A dilute two-dimensional Bose gas with two repulsive steps

Spinless bosons fill the plane, with ħ = mass = 1 and a pair potential v(r) that is 36 up to r = 0.7, 9 up to r = 1 and 0 beyond. We bound the ground-state energy per particle, e, in the thermodynamic limit, at the densities n = 0.0001, n = 2×10⁻⁹, n = 5×10⁻²⁰ and n = 2×10⁻⁶⁰.

Bounds on e are rounded outwards (lower ones down, upper ones up), and the gaps between them come from the printed numbers. Each k² is rounded down.

Solve ∇²f = vf outwards, with I₀(κr) and K₀(κr), κ = √v: κ = 6 gives f′/f = 5.225 at r = 0.7 and κ = 3 gives f′/f = 2.8065 at r = 1. Matching ln(r/a) gives the scattering length a = exp(−1/2.8065) = 0.7003. Energies marked * are in units of the dilute limit, 2πn/|ln na²|.

Dyson's lemma. If −∇²f + vf = k²f has f > 0 and f′ ≥ 0 up to R, then integrating along rays in the other particles' Voronoi cells gives H ≥ k²X/2, where X counts the particles with a neighbour within R. The others form a packing, so their share is at most 2/(√3 nR²) (Thue), and e ≥ k²(1 − share)/2.

From above, take such an f with f′(b) just above 0, scaled to 1 from b on. Its product over pairs has e = (n/2)∫g(v − ½∇²ln f) (Jackson–Feenberg). The bracket is nonnegative, and as f ≤ 1 the pair distribution obeys g ≤ f²/(1 − h)², with h = n∫(1 − f²). So e ≤ e₂/(1 − h)², where e₂ = (n/2)∫(f′² + vf²).

Quantity | n = 0.0001 | n = 2×10⁻⁹ | n = 5×10⁻²⁰ | n = 2×10⁻⁶⁰
na² | 0.0000490 | 9.81×10⁻¹⁰ | 2.45×10⁻²⁰ | 9.81×10⁻⁶¹
R | 150 | 34000 | 6.7×10⁹ | 1.1×10³⁰
k² | 0.0000191 | 1.72×10⁻¹⁰ | 2×10⁻²¹ | 2.4×10⁻⁶²
packed share | 0.513 | 0.4994 | 0.5145 | 0.4771
e* ≥ | 0.0734 | 0.0710 | 0.0697 | 0.0689
b | 40 | 10000 | 2×10⁹ | 3×10²⁹
h | 0.06469 | 0.03365 | 0.0146 | 0.00416
e₂* | 1.29417 | 1.11122 | 1.0486 | 1.01625
e* ≤ | 1.4794 | 1.1900 | 1.0800 | 1.0248

Cells (Lieb–Yngvason). In Neumann cells of side ℓ, keep a share η of the kinetic energy, with gap Δ = ηπ²/(2ℓ²), and turn the rest into UX, with U = (1 − η)k²/2. In the constant state |0⟩ of p particles, let q be the chance that a pair is within R, and q₀ ≤ 1 its value without walls. Then ⟨X⟩ ≥ x = p(q/q₀)(1 − (1 − q₀)^(p−1)), and counting pairs gives ⟨X²⟩/⟨X⟩ ≤ w = min(p, p(p − 1)q[2 + (p − 2)(4q₀ + (p − 3)q)]/x). Since X ≥ X|0⟩⟨0|X/⟨X⟩, the cell's energy Eₚ is at least the smaller root of E² − (Δ + Uw)E + ΔUx, and E₁ = 0. If Eₚ ≥ μp − c up to a p at which Eₚ ≥ μp, superadditivity extends that to all p, and e ≥ μ − c/(nℓ²). The tables show a few p, and their x, w and Eₚ* use unrounded inputs.

n = 0.0001: ℓ = 140, R = 46, k² = 0.000271 and η = 0.65 give Δ* = 2.58, U* = 0.749 and q = 0.2504. Take μ* = 0.2211.
p | 2 | 3 | 5
x | 0.5008 | 1.248 | 2.987
w | 2.000 | 3.000 | 5.000
Eₚ* | 0.2532 | 0.5662 | 1.107
Eₚ* − μ*p | −0.189 | −0.0971 | 0.0015
The worst of all p ≤ 5 is p = 1, so e* ≥ 0.2211 − 0.2211/1.96, which certifies 0.108.

n = 2×10⁻⁹: ℓ = 31000, R = 9800, k² = 2.36×10⁻⁹ and η = 0.52 give Δ* = 4.41, U* = 0.935 and q = 0.2347. Take μ* = 0.3219.
p | 2 | 4 | 6
x | 0.4694 | 2.025 | 3.804
w | 2.000 | 4.000 | 6.000
Eₚ* | 0.3250 | 1.201 | 1.941
Eₚ* − μ*p | −0.3188 | −0.0866 | 0.0096
The worst of all p ≤ 6 is p = 1, so e* ≥ 0.3219 − 0.3219/1.922, which certifies 0.154.

n = 5×10⁻²⁰: ℓ = 6.3×10⁹, R = 2.1×10⁹, k² = 2.15×10⁻²⁰ and η = 0.33 give Δ* = 5.90, U* = 1.04 and q = 0.2565. Take μ* = 0.4096.
p | 2 | 4 | 6
x | 0.5129 | 2.128 | 3.893
w | 2.000 | 4.000 | 6.000
Eₚ* | 0.4146 | 1.527 | 2.465
Eₚ* − μ*p | −0.4046 | −0.1114 | 0.0074
The worst of all p ≤ 6 is p = 1, so e* ≥ 0.4096 − 0.4096/1.9845, which certifies 0.203.

n = 2×10⁻⁶⁰: ℓ = 1.2×10³⁰, R = 2.9×10²⁹, k² = 3.52×10⁻⁶¹ and η = 0.29 give Δ* = 10.9, U* = 1.37 and q = 0.1475. Take μ* = 0.5201.
p | 2 | 3 | 6 | 9
x | 0.2951 | 0.8041 | 3.074 | 5.807
w | 2.000 | 3.000 | 6.000 | 9.000
Eₚ* | 0.3320 | 0.8502 | 2.823 | 4.686
Eₚ* − μ*p | −0.7082 | −0.7101 | −0.2976 | 0.0051
The worst of all p ≤ 9 is p = 3, so e* ≥ 0.5201 − 0.7101/2.88, which certifies 0.273.

Result | n = 0.0001 | n = 2×10⁻⁹ | n = 5×10⁻²⁰ | n = 2×10⁻⁶⁰
e* ≥, cells reoptimized for Temple's Ux(Δ − Uw)/(Δ − Ux) | 0.0812 | 0.117 | 0.174 | 0.248
best gap/upper bound | 93% | 87% | 81% | 73%